Uncertainty principles compared for a linear-plus-quadratic potential in three dimensions

A particle in three dimensions has H = −∇² + V with V = r²/2 + 4r (ħ²/2m = 1). E₀ is its lowest energy with angular momentum ℓ = 1. Find which inequalities for the kinetic energy T bound E₀, and how well.

Bounds are rounded outwards (lower ones down, upper ones up). Gaps and percentages come from the rounded numbers as printed.

Writing ψ = rYf(r), with Y a spherical harmonic, makes f a radial function in 5 dimensions, with ∇²f = f″ + 4f′/r and weight r⁴.

The radial field r^q has divergence (q + 4)r^(q − 1), so Cauchy–Schwarz gives 4T⟨r^(2q)⟩ ≥ (q + 4)²⟨r^(q − 1)⟩². The power means ⟨r^k⟩^(1/k) grow with k.

Hardy, q = −1. T ≥ (9/4)⟨1/r²⟩, so H ≥ U = r²/2 + 4r + 9/(4r²), and
  r²(U − 20/3) = r⁴/2 + 4r³ − 20r²/3 + 9/4 = (r − 1)²(r²/2 + 5r + 3/2) + (4/3)(r − 3/4)² ≥ 0
gives E₀ ≥ 20/3 > 6.666.

Coulomb, q = 0. With s = 1/⟨1/r⟩, T ≥ 4/s², while ⟨r²⟩ ≥ s² and ⟨r⟩ ≥ s. So ⟨H⟩ ≥ F = s²/2 + 4s + 4/s², and
  s²(F − 33/4) = s⁴/2 + 4s³ − 33s²/4 + 4 = s(s − 6/5)²(s/2 + 26/5) + (351/100)(s − 16/15)² + 4/625 ≥ 0
gives E₀ ≥ 33/4 = 8.25.

Intermediate, q = 1/2. With s = ⟨r⟩, ⟨1/√r⟩² ≥ 1/s and T ≥ 81/(16s²), while ⟨r²⟩ ≥ s² and ⟨r⟩ = s. So ⟨H⟩ ≥ F = s²/2 + 4s + 81/(16s²), and
  s²(F − 9) = s⁴/2 + 4s³ − 9s² + 81/16 = (s − 5/4)²(s²/2 + 21s/4 + 1719/544) + (25/136)(s − 33/40)² ≥ 0
gives E₀ ≥ 9.

Heisenberg, q = 1. With s = √⟨r²⟩, T ≥ 25/(4s²). But ⟨r⟩ ≤ s points the wrong way for 4r, so the minimum of s²/2 + 4s + 25/(4s²), about 9.738, is not shown to be a bound. Numerically it lies above E₀.

Upper bound. The mean energy of any trial state is at least E₀. The state f = e^(−a²r²/2) has ⟨rⁿ⁺²⟩/⟨rⁿ⟩ = (n + 5)/(2a²) and ⟨r⟩ = 8/(3√π·a), and kinetic energy 5a²/2. So ⟨H⟩ = 5a²/2 + 5/(4a²) + 32/(3√π·a), which has a minimum near a = 1.18, and a = 6/5 gives E₀ ≤ 18/5 + 125/144 + 80/(9√π) < 9.484.

So 9.000 ≤ E₀ ≤ 9.484, a gap of 5.1% of the height above the bottom of the well. Numerically (uncertified) E₀ ≈ 9.4681. On the same scale the lower bounds 6.666, 8.250 and 9.000 miss it by 30%, 13% and 4.9%, and the upper by 0.17%.